# Decoupling the two spins with squares of Cholesky vectors: one C–H σ bond and one C–O σ bond of dimethoxymethane

Dimethoxymethane (C₃H₈O₂, SMILES COCOC, with its heavy atoms numbered from the left). Bond lengths in Å: O4–C5 1.42; C5–H12 1.10. We keep 4 electrons in 4 localized RHF/6-31G orbitals, and freeze the other 38. Filled in the mean field: 1 = σ(C5–H12), 2 = σ(O4–C5). Empty: 3 = σ*(O4–C5), 4 = σ*(C5–H12). The exchange integrals (pq|pq) listed below are rounded up, to keep the repulsion positive.

H = Σ h_pq E_pq + ½ Σ (pq|rs) (E_pq E_rs − δ_qr E_ps), where E_pq = a†_p↑ a_q↑ + a†_p↓ a_q↓. It is defined by these rounded integrals, in units of 5 millihartree, with h_pq = h_qp and (pq|rs) = (qp|rs) = (rs|pq). Any others are zero.
h11 = −426, h22 = −502, h33 = −299, h44 = −254, h12 = −26, h13 = 14, h14 = −33, h23 = 10, h24 = −6, h34 = 10
(11|11) = 138, (11|22) = 78, (11|33) = 87, (11|44) = 126, (22|22) = 160, (22|33) = 136, (22|44) = 79, (33|33) = 131, (33|44) = 89, (44|44) = 126
(12|12) = 3, (13|13) = 6, (14|14) = 32, (23|23) = 36, (24|24) = 3, (34|34) = 6
(11|12) = 2, (11|13) = −1, (11|14) = −1, (11|23) = −17, (11|24) = 5, (11|34) = −2, (22|12) = 4, (22|13) = −7, (22|14) = 18, (22|23) = 21, (22|24) = −1, (22|34) = −4, (33|12) = 3, (33|13) = −5, (33|14) = 22, (33|23) = 6, (33|24) = −1, (33|34) = −1, (44|12) = 1, (44|14) = −2, (44|23) = −17, (44|24) = 4, (44|34) = −1
(12|13) = −3, (12|14) = 2, (12|23) = −2, (12|24) = 2, (12|34) = −3, (13|14) = −1, (13|23) = −1, (13|24) = −2, (13|34) = 4, (14|23) = −7, (14|24) = −1, (14|34) = 1, (23|24) = −2, (23|34) = −2, (24|34) = −3

Proved bounds are rounded outwards, and the gaps between them come from the printed numbers. Means, estimates and other approximate numbers below are rounded one at a time, so a list of them can miss its exact total in the last digit, and one that shows as zero may just be small. The bounds and gains that are used to compare choices come from unrounded coefficients, so a proof with rounded ones can differ from them. Choices that are combined are tuned again together, so their gains do not simply add.

The aim is to bound the lowest energy E of 4 electrons from below. Every level has a state with two electrons of each spin. One spin then has 6 states, against 36 for both together. So the plan is to pay for the repulsion between opposite spins with squares, and to solve what is left for each spin exactly.

## A trial state

H is small enough to diagonalize numerically, so we use the ground state and its energy to choose a short trial state, allowing up to seven configurations and 26 determinants in all. For an upper bound, mix these configurations, where |↑↓20⟩ means a†_1↑ a†_2↓ a†_3↑ a†_3↓ acting on the vacuum, and so on:
φ1 = |2200⟩
φ2 = |2020⟩
φ3 = |0202⟩
φ4 = |↑↑↓↓⟩ − 2|↑↓↑↓⟩ + |↑↓↓↑⟩ + |↓↑↑↓⟩ − 2|↓↑↓↑⟩ + |↓↓↑↑⟩
φ5 = |0220⟩
φ6 = |0022⟩
φ7 = |↑↓20⟩ − |↓↑20⟩
The determinant |2200⟩ has the energy −2·426 − 2·502 + 138 + 160 + 4·78 − 2·3 = −1252. By the Slater–Condon rules, the lower triangle of ⟨φi|H + 1252|φj⟩ is
φ1: 0
φ2: 36, 407
φ3: 32, 0, 336
φ4: −42, −24, −24, 4746
φ5: 6, 3, 6, 18, 413
φ6: 0, 32, 36, −42, 3, 747
φ7: 2, −34, 0, −30, −30, −2, 684
Take ψ = 200 φ1 − 18 φ2 − 19 φ3 + 2 φ4 − 3 φ5 + 2 φ6 − φ7. Then ⟨ψ|H + 1252|ψ⟩ = −266807 and ⟨ψ|ψ⟩ = 40748, so E ≤ −1252 − 266807/40748 ≤ −1258.54.

## The repulsion between the spins

For one spin, let δn1 be the occupation of orbital 1 less its value in φ1, let T12 = a†_1 a_2 + a†_2 a_1, and so on, and let X_pq be δn_p for p = q and T_pq for p < q. Then
H = −454 + H↑ + H↓ + C, with C = Σ (pq|rs) X_pq↑ X_rs↓.
Here H↑ has all the terms that act only on up electrons, along with the mean field of the down electrons in φ1, and likewise H↓. Eliminate δn4, since the δn add up to zero, and factorize C by Cholesky's method, each time taking the largest remaining diagonal element among the T that excite φ1. With the vectors rounded, and their weights lowered to keep the rest positive,
C = 35.7 L1↑ L1↓ + 30.5 L2↑ L2↓ + 5.8 L3↑ L3↓ + 2 L4↑ L4↓ + C′
L1 = T23 + 1.06 δn2 + 0.64 δn3 − 0.06 T12 − 0.03 T13 − 0.19 T14 − 0.06 T24 − 0.06 T34
L2 = T14 + 0.03 δn1 + 0.89 δn2 + 0.92 δn3 + 0.05 T12 − 0.04 T13 − 0.01 T23 − 0.05 T24 + 0.02 T34
L3 = T13 − 0.16 δn1 − 0.81 δn2 − 0.54 δn3 − 0.51 T12 + 0.01 T23 − 0.36 T24 + 0.67 T34
L4 = T24 + 0.35 δn1 − 1.5 δn2 − 1.64 δn3 + 0.43 T12 − 0.02 T13 + 0.06 T14 + 0.07 T23 − 0.83 T34
Exact elimination shows that the matrix of C′ is positive too, so C′ is a sum of more such terms.

## The plain squares

The square (L↑ + L↓)² shows that L↑ L↓ ≥ −½ L↑² − ½ L↓². Using this for every term cancels the repulsion within each spin too, and leaves each spin the one-electron operator
F = −437.5 − 83.5 δn1 − 127 δn2 + 57.5 δn3 + 72.5 δn4 − 16 T12 + 1.5 T13 − 0.5 T14 + 7.5 T23 + 0.5 T24 + 0.5 T34
Its lowest eigenvalue, rounded down and checked in exact arithmetic, gives Onsager's bound, E ≥ −454 − 2·437.82 = −1329.64, which is about 71.10 below the upper bound. In φ1, each T_ia from a filled to an empty orbital has ⟨T_ia²⟩ = 1, so these squares have the mean Σ (ia|ia) = 6 + 32 + 36 + 3 = 77.

## Squares that nearly vanish

Let A be the anti-Hermitian partner of L, with a†_i a_a − a†_a a_i in place of each such T_ia, and no other terms. Then L + A annihilates φ1. For any w > 0 and any y,
w |L↑ + y A↑ + L↓/4w|² = ½ L↑ L↓ + w |L↑ + y A↑|² + L↓²/16w,
where |B|² = B†B, and the same square with the spins exchanged pays for the other half. The plain square has w = ¼ and y = 0. With y near 1, a larger w lowers φ1 less, but lowers the state that L excites more. Suppose that L has the weight K, and that the state excited by its first T lies Δ above φ1 in F. If nothing else mattered, the best values would be w = √(Δ² + K²)/4K and y = Δ/√(Δ² + K²), and would raise the bound by K + Δ − √(Δ² + K²).

That estimate takes each vector alone, and ignores all other states and terms. The last column is what each really adds to those above it, with every w and y tuned (computed, not proved).

| vector | K | Δ | estimated w | estimated gain | computed gain |
| --- | --- | --- | --- | --- | --- |
| L1 | 35.7 | 184.5 | 1.3 | 32.28 | 33.22 |
| L2 | 30.5 | 156 | 1.3 | 27.55 | 25.64 |
| L3 | 5.8 | 141 | 6.1 | 5.68 | 6.30 |
| L4 | 2 | 199.5 | 24.9 | 1.99 | 1.68 |

Treat L1, L2, L3 and L4, and keep the plain squares for the rest. Each spin is then left with the matrix F − Σ K (w |L + y A|² + L²/16w − ½ L²). Rounding can spoil the best w and y, so for a proof we tune them three times, with different safety margins, and keep the best rounded set.
Tuning gives (w, y) = (0.97, 0.95) for L1, (w, y) = (1.09, 0.97) for L2, (w, y) = (1.44, 1.1) for L3 and (w, y) = (1.01, 1) for L4. With one spin's occupations written in a row, the diagonal elements of its matrix are then about
1100: −404.1, 1010: −364.2, 0110: −363.7, 1001: −296.4, 0101: −391.3, 0011: −384.4
Its lowest eigenvector has a weight of about 0.98 on the mean field, and its lowest eigenvalue is at least −404.4. So E ≥ −454 − 2·404.4 = −1262.8.

The lower bound is at most 4.26 below the upper bound. Evaluating each nonnegative part in ψ shows where that slack lies.

| part | slack |
| --- | --- |
| the squares for L1 | 0.70 |
| the squares for L2 | 0.32 |
| the squares for L3 | 0.65 |
| the squares for L4 | 0.30 |
| the plain squares for the rest of C | 1.05 |
| each spin's matrix, above its lowest eigenvalue | 1.22 |
| rounding of the total and of the rows above | 0.02 |

We also tried measuring each X in the squares from a new centre, found by a numerical search. A proof with the new centres raises the bound by only about 0.30, so keep the simpler one.

## Result

So −1262.80 ≤ E ≤ −1258.54 is proved for this Hamiltonian. The window is 4.26 wide (about 21 millihartree), against the 6.54 by which the upper bound lies below the mean-field determinant. Diagonalizing in floating point gives E ≈ −1258.69, which isn't part of the proof.

# The same method for one C–H σ bond and one C–O σ bond of dimethoxymethane with its O4–C5 bond stretched to 2.00 Å

Dimethoxymethane (C₃H₈O₂, SMILES COCOC, with its heavy atoms numbered from the left), with its O4–C5 bond stretched from 1.42 to 2.00 Å. Bond lengths in Å: C5–H12 1.10. We keep 4 electrons in 4 localized RHF/6-31G orbitals, and freeze the other 38. Filled in the mean field: 1 = σ(C5–H12), 2 = σ(O4–C5). Empty: 3 = σ*(O4–C5), 4 = σ*(C5–H12). The exchange integrals (pq|pq) listed below are rounded up, to keep the repulsion positive.

H = Σ h_pq E_pq + ½ Σ (pq|rs) (E_pq E_rs − δ_qr E_ps), where E_pq = a†_p↑ a_q↑ + a†_p↓ a_q↓. It is defined by these rounded integrals, in units of 5 millihartree, with h_pq = h_qp and (pq|rs) = (qp|rs) = (rs|pq). Any others are zero.
h11 = −406, h22 = −358, h33 = −301, h44 = −230, h12 = −13, h13 = 10, h14 = −22, h23 = 16, h24 = −5, h34 = 13
(11|11) = 138, (11|22) = 63, (11|33) = 84, (11|44) = 127, (22|22) = 123, (22|33) = 103, (22|44) = 62, (33|33) = 111, (33|44) = 82, (44|44) = 126
(12|12) = 3, (13|13) = 6, (14|14) = 32, (23|23) = 34, (24|24) = 2, (34|34) = 5
(11|12) = −1, (11|23) = −21, (11|24) = 5, (22|12) = 4, (22|13) = −5, (22|14) = 11, (22|23) = 22, (22|24) = −2, (22|34) = −4, (33|12) = 3, (33|13) = −3, (33|14) = 20, (33|23) = −2, (33|24) = −1, (33|34) = −1, (44|12) = −1, (44|14) = −4, (44|23) = −20, (44|24) = 5, (44|34) = 1
(12|13) = −3, (12|14) = 3, (12|23) = −1, (12|24) = 1, (12|34) = −2, (13|14) = −1, (13|24) = −2, (13|34) = 4, (14|23) = −7, (14|24) = −2, (14|34) = 1, (23|24) = −3, (23|34) = −2, (24|34) = −2

The aim is to bound the lowest energy E of 4 electrons from below. Every level has a state with two electrons of each spin. One spin then has 6 states, against 36 for both together.

## A trial state

H is small enough to diagonalize numerically, so we use the ground state and its energy to choose a short trial state, allowing up to seven configurations and 26 determinants in all. For an upper bound, mix these configurations, where |2↑↓0⟩ means a†_1↑ a†_1↓ a†_2↑ a†_3↓ acting on the vacuum, and so on:
φ1 = |2200⟩
φ2 = |2020⟩
φ3 = |0202⟩
φ4 = |↑↑↓↓⟩ − 2|↑↓↑↓⟩ + |↑↓↓↑⟩ + |↓↑↑↓⟩ − 2|↓↑↓↑⟩ + |↓↓↑↑⟩
φ5 = |2↑↓0⟩ − |2↓↑0⟩
φ6 = |20↑↓⟩ − |20↓↑⟩
φ7 = |0022⟩
The determinant |2200⟩ has the energy −2·406 − 2·358 + 138 + 123 + 4·63 − 2·3 = −1021. By the Slater–Condon rules, the lower triangle of ⟨φi|H + 1021|φj⟩ is
φ1: 0
φ2: 34, 180
φ3: 32, 0, 338
φ4: −42, −30, −30, 3312
φ5: −2, −50, 0, 48, 220
φ6: −6, 26, 0, 60, −2, 574
φ7: 0, 32, 34, −42, 0, 2, 514
Take ψ = 100 φ1 − 19 φ2 − 9 φ3 + φ4 − 3 φ5 + 2 φ6 + 2 φ7. Then ⟨ψ|H + 1021|ψ⟩ = −104226 and ⟨ψ|ψ⟩ = 10484, so E ≤ −1021 − 104226/10484 ≤ −1030.94.

## The repulsion between the spins

For one spin, let δn1 be the occupation of orbital 1 less its value in φ1, let T12 = a†_1 a_2 + a†_2 a_1, and so on, and let X_pq be δn_p for p = q and T_pq for p < q. Then
H = −387 + H↑ + H↓ + C, with C = Σ (pq|rs) X_pq↑ X_rs↓.
Eliminate δn4, since the δn add up to zero, and factorize C by Cholesky's method, each time taking the largest remaining diagonal element among the T that excite φ1. With the vectors rounded, and their weights lowered to keep the rest positive,
C = 33.8 L1↑ L1↓ + 30.2 L2↑ L2↓ + 5.9 L3↑ L3↓ + 0.7 L4↑ L4↓ + C′
L1 = T23 − 0.03 δn1 + 1.24 δn2 + 0.53 δn3 − 0.03 T12 − 0.21 T14 − 0.09 T24 − 0.06 T34
L2 = T14 + 0.12 δn1 + 0.78 δn2 + 0.91 δn3 + 0.09 T12 − 0.03 T13 − 0.09 T24 + 0.02 T34
L3 = T13 + 0.02 δn1 − 0.72 δn2 − 0.36 δn3 − 0.49 T12 − 0.02 T14 − 0.35 T24 + 0.67 T34
L4 = T24 + 0.36 δn1 − 3.42 δn2 − 3.5 δn3 + 0.19 T12 − 0.02 T13 + 0.05 T14 + 0.06 T23 − 0.98 T34
Exact elimination shows that the matrix of C′ is positive too, so C′ is a sum of more such terms.

## The plain squares

The square (L↑ + L↓)² shows that L↑ L↓ ≥ −½ L↑² − ½ L↓². Using this for every term cancels the repulsion within each spin too, and leaves each spin the one-electron operator
F = −354 − 93.5 δn1 − 67 δn2 − 5 δn3 + 65.5 δn4 − 7.5 T12 + 1.5 T13 − 0.5 T14 + 10.5 T23 − T24 + 7 T34
Its lowest eigenvalue, rounded down and checked in exact arithmetic, gives Onsager's bound, E ≥ −387 − 2·355.77 = −1098.54, which is about 67.60 below the upper bound. In φ1, each T_ia from a filled to an empty orbital has ⟨T_ia²⟩ = 1, so these squares have the mean Σ (ia|ia) = 6 + 32 + 34 + 2 = 74.

## Squares that nearly vanish

The last column is what each really adds to those above it, with every w and y tuned (computed, not proved).

| vector | K | Δ | estimated w | estimated gain | computed gain |
| --- | --- | --- | --- | --- | --- |
| L1 | 33.8 | 62 | 0.5 | 25.19 | 26.09 |
| L2 | 30.2 | 159 | 1.3 | 27.36 | 25.97 |
| L3 | 5.9 | 88.5 | 3.8 | 5.70 | 3.97 |
| L4 | 0.7 | 132.5 | 47.3 | 0.70 | 1.08 |

Treat L1, L2, L3 and L4, and keep the plain squares for the rest.
Tuning gives (w, y) = (0.37, 0.91) for L1, (w, y) = (1.19, 0.97) for L2, (w, y) = (0.76, 0.93) for L3 and (w, y) = (0.96, 1.46) for L4. With one spin's occupations written in a row, the diagonal elements of its matrix are then about
1100: −325.8, 1010: −315.7, 0110: −301.3, 1001: −248.8, 0101: −313.7, 0011: −317.0
Its lowest eigenvector has a weight of about 0.86 on the mean field, and its lowest eigenvalue is at least −327.22. So E ≥ −387 − 2·327.22 = −1041.44.

The lower bound is at most 10.50 below the upper bound.

| part | slack |
| --- | --- |
| the squares for L1 | 3.69 |
| the squares for L2 | 0.38 |
| the squares for L3 | 1.27 |
| the squares for L4 | 0.45 |
| the plain squares for the rest of C | 1.50 |
| each spin's matrix, above its lowest eigenvalue | 3.21 |

## Recentring

Each spin can now move away from the mean field without paying for the repulsion between the two spins' displacements. To make it pay, measure each X from a new centre x. Then
C = Σ (pq|rs) [(X↑ − x)_pq (X↓ − x)_rs + x_pq (X↑ + X↓ − x)_rs].
Treat the first term as before, with the same A, and give each spin its own linear term and half of the constant. The best centres are the means of the X in the lowest state, or mixture of states, that results.

In the present eigenvector, the largest means are about 0.14 for δn3, 0.14 for T13 and −0.67 for T23. A numerical search leads to the centres −0.02 for δn1, −0.07 for δn2, 0.08 for δn3, 0.01 for δn4, 0.05 for T12, −0.01 for T14, −0.01 for T23, 0.02 for T24 and −0.02 for T34.
Tuning gives (w, y) = (0.48, 0.81) for L1, (w, y) = (1.06, 0.98) for L2, (w, y) = (0.85, 1.05) for L3 and (w, y) = (0.62, 1) for L4. With one spin's occupations written in a row, the diagonal elements of its matrix are then about
1100: −325.1, 1010: −319.5, 0110: −301.6, 1001: −241.6, 0101: −299.4, 0011: −309.2
Its lowest eigenvector has a weight of about 0.97 on the mean field, and its lowest eigenvalue is at least −325.22. So E ≥ −387 − 2·325.22 = −1037.44.

The lower bound is at most 6.50 below the upper bound.

| part | slack |
| --- | --- |
| the squares for L1 | 2.24 |
| the squares for L2 | 0.49 |
| the squares for L3 | 1.17 |
| the squares for L4 | 0.22 |
| the plain squares for the rest of C | 1.51 |
| each spin's matrix, above its lowest eigenvalue | 0.87 |

## Result

So −1037.44 ≤ E ≤ −1030.94 is proved for this Hamiltonian. The window is 6.50 wide (about 33 millihartree), against the 9.94 by which the upper bound lies below the mean-field determinant. Diagonalizing in floating point gives E ≈ −1031.19, which isn't part of the proof.

# The same method for one C–H σ bond and one C–O σ bond of dimethoxymethane with its O4–C5 bond stretched to 3.55 Å

Dimethoxymethane (C₃H₈O₂, SMILES COCOC, with its heavy atoms numbered from the left), with its O4–C5 bond stretched from 1.42 to 3.55 Å. Bond lengths in Å: C5–H12 1.10. We keep 4 electrons in 4 localized RHF/6-31G orbitals, and freeze the other 38. Filled in the mean field: 1 = σ(C5–H12), 2 = σ(O4–C5). Empty: 3 = σ*(O4–C5), 4 = σ*(C5–H12). The exchange integrals (pq|pq) listed below are rounded up, to keep the repulsion positive.

H = Σ h_pq E_pq + ½ Σ (pq|rs) (E_pq E_rs − δ_qr E_ps), where E_pq = a†_p↑ a_q↑ + a†_p↓ a_q↓. It is defined by these rounded integrals, in millihartree, with h_pq = h_qp and (pq|rs) = (qp|rs) = (rs|pq). Any others are zero.
h11 = −1898, h22 = −1236, h33 = −1336, h44 = −1017, h13 = 11, h14 = −64, h23 = 119, h24 = −27, h34 = 63
(11|11) = 692, (11|22) = 222, (11|33) = 400, (11|44) = 634, (22|22) = 489, (22|33) = 354, (22|44) = 215, (33|33) = 454, (33|44) = 384, (44|44) = 634
(12|12) = 11, (13|13) = 32, (14|14) = 159, (23|23) = 178, (24|24) = 9, (34|34) = 22
(11|12) = −9, (11|13) = 6, (11|14) = 7, (11|23) = −137, (11|24) = 29, (11|34) = 7, (22|12) = 9, (22|13) = −9, (22|14) = 31, (22|23) = 138, (22|24) = −17, (22|34) = −15, (33|12) = 9, (33|13) = −8, (33|14) = 90, (33|23) = −61, (33|24) = 1, (33|34) = 1, (44|12) = −11, (44|13) = 5, (44|14) = −26, (44|23) = −128, (44|24) = 28, (44|34) = 9
(12|13) = −17, (12|14) = 14, (12|23) = −1, (12|24) = 4, (12|34) = −11, (13|14) = −6, (13|23) = 4, (13|24) = −10, (13|34) = 22, (14|23) = −40, (14|24) = −7, (14|34) = 2, (23|24) = −17, (23|34) = −11, (24|34) = −9

The aim is to bound the lowest energy E of 4 electrons from below. Every level has a state with two electrons of each spin. One spin then has 6 states, against 36 for both together.

## A trial state

H is small enough to diagonalize numerically, so we use the ground state and its energy to choose a short trial state, allowing up to seven configurations and 26 determinants in all. For an upper bound, mix these configurations, where |2↑↓0⟩ means a†_1↑ a†_1↓ a†_2↑ a†_3↓ acting on the vacuum, and so on:
φ1 = |2200⟩
φ2 = |2020⟩
φ3 = |2↑↓0⟩ − |2↓↑0⟩
φ4 = |0202⟩
φ5 = |20↑↓⟩ − |20↓↑⟩
φ6 = |0022⟩
φ7 = |↑↓↑↓⟩ − |↑↓↓↑⟩ − |↓↑↑↓⟩ + |↓↑↓↑⟩
The determinant |2200⟩ has the energy −2·1898 − 2·1236 + 692 + 489 + 4·222 − 2·11 = −4221. By the Slater–Condon rules, the lower triangle of ⟨φi|H + 4221|φj⟩ is
φ1: 0
φ2: 178, 435
φ3: 0, −398, 556
φ4: 159, 0, 0, 1680
φ5: −34, 168, 14, 0, 2094
φ6: 0, 159, 0, 178, 12, 2095
φ7: 100, 36, −156, 36, −38, 100, 3148
Take ψ = 100 φ1 − 56 φ2 − 29 φ3 − 9 φ4 + 6 φ5 + 5 φ6 − 3 φ7. Then ⟨ψ|H + 4221|ψ⟩ = −1786221 and ⟨ψ|ψ⟩ = 15032, so E ≤ −4221 − 1786221/15032 ≤ −4339.8.

## The repulsion between the spins

For one spin, let δn1 be the occupation of orbital 1 less its value in φ1, let T12 = a†_1 a_2 + a†_2 a_1, and so on, and let X_pq be δn_p for p = q and T_pq for p < q. Then
H = −1625 + H↑ + H↓ + C, with C = Σ (pq|rs) X_pq↑ X_rs↓.
Eliminate δn4, since the δn add up to zero, and factorize C by Cholesky's method, each time taking the largest remaining diagonal element among the T that excite φ1. With the vectors rounded, and their weights lowered to keep the rest positive,
C = 174 L1↑ L1↓ + 149 L2↑ L2↓ + 31 L3↑ L3↓ + 3 L4↑ L4↓ + C′
L1 = T23 − 0.05 δn1 + 1.49 δn2 + 0.38 δn3 − 0.01 T12 + 0.02 T13 − 0.22 T14 − 0.1 T24 − 0.06 T34
L2 = T14 + 0.21 δn1 + 0.76 δn2 + 0.87 δn3 + 0.09 T12 − 0.03 T13 − 0.01 T23 − 0.07 T24
L3 = T13 + 0.07 δn1 − 0.5 δn2 − 0.33 δn3 − 0.52 T12 − 0.02 T14 + 0.01 T23 − 0.31 T24 + 0.7 T34
L4 = T24 + 0.84 δn1 − 4.49 δn2 − 4.08 δn3 − 0.07 T12 − 0.1 T13 − 0.17 T14 + 0.11 T23 − 0.93 T34
Exact elimination shows that the matrix of C′ is positive too, so C′ is a sum of more such terms.

## The plain squares

The square (L↑ + L↓)² shows that L↑ L↓ ≥ −½ L↑² − ½ L↓². Using this for every term cancels the repulsion within each spin too, and leaves each spin the one-electron operator
F = −1487 − 517 δn1 − 157.5 δn2 − 171 δn3 + 269 δn4 + 1.5 T12 + 5.5 T13 + 8.5 T14 + 95.5 T23 − 10 T24 + 53.5 T34
Its lowest eigenvalue, rounded down and checked in exact arithmetic, gives Onsager's bound, E ≥ −1625 − 2·1593.7 = −4812.4, which is about 472.6 below the upper bound. In φ1, each T_ia from a filled to an empty orbital has ⟨T_ia²⟩ = 1, so these squares have the mean Σ (ia|ia) = 32 + 159 + 178 + 9 = 378.

## Squares that nearly vanish

The last column is what each really adds to those above it, with every w and y tuned (computed, not proved).

| vector | K | Δ | estimated w | estimated gain | computed gain |
| --- | --- | --- | --- | --- | --- |
| L1 | 174 | −13.5 | no room | no room | 9.8 |
| L2 | 149 | 786 | 1.3 | 135.0 | 121.9 |
| L3 | 31 | 346 | 2.8 | 29.6 | 2.3 |
| L4 | 3 | 426.5 | 35.5 | 3.0 | 6.9 |

Treat L2, and keep the plain squares for the rest.
Tuning gives (w, y) = (1.02, 0.97) for L2. With one spin's occupations written in a row, the diagonal elements of its matrix are then about
1100: −1421, 1010: −1437, 0110: −1180, 1001: −1114, 0101: −1230, 0011: −1243
Its lowest eigenvector has a weight of about 0.43 on the mean field, and its lowest eigenvalue is at least −1532. So E ≥ −1625 − 2·1532 = −4689.

The lower bound is at most 349.2 below the upper bound.

| part | slack |
| --- | --- |
| the squares for L2 | 6.7 |
| the plain squares for the rest of C | 161.4 |
| each spin's matrix, above its lowest eigenvalue | 181.1 |

## Recentring

Each spin can now move away from the mean field without paying for the repulsion between the two spins' displacements. To make it pay, measure each X from a new centre x.

In the present eigenvector, the largest means are about −0.57 for δn2, 0.56 for δn3 and −0.98 for T23. With every vector treated, and the centres tuned to suit, going back to the plain square would lose about 55.0 for L1, 19.5 for L3 and 3.9 for L4 (computed, not proved). So treat L1 and L3 too. For that choice, a numerical search leads to the centres −0.01 for δn1, −0.33 for δn2, 0.33 for δn3, 0.01 for δn4, 0.08 for T12, 0.07 for T13, −0.06 for T14, 0.11 for T23 and −0.11 for T34.
Tuning gives (w, y) = (0.26, 0.32) for L1, (w, y) = (1.05, 0.99) for L2 and (w, y) = (0.53, 0.96) for L3. With one spin's occupations written in a row, the diagonal elements of its matrix are then about
1100: −1394, 1010: −1384, 0110: −1291, 1001: −980, 0101: −1251, 0011: −1275
Its lowest eigenvector has a weight of about 0.93 on the mean field, and its lowest eigenvalue is at least −1395. So E ≥ −1625 − 2·1395 = −4415.

The lower bound is at most 75.2 below the upper bound.

| part | slack |
| --- | --- |
| the squares for L1 | 36.2 |
| the squares for L2 | 7.1 |
| the squares for L3 | 11.3 |
| the plain squares for the rest of C | 13.4 |
| each spin's matrix, above its lowest eigenvalue | 7.2 |

## Result

So −4415.0 ≤ E ≤ −4339.8 is proved for this Hamiltonian. The window is 75.2 millihartree wide, against the 118.8 by which the upper bound lies below the mean-field determinant. Diagonalizing in floating point gives E ≈ −4346.8, which isn't part of the proof.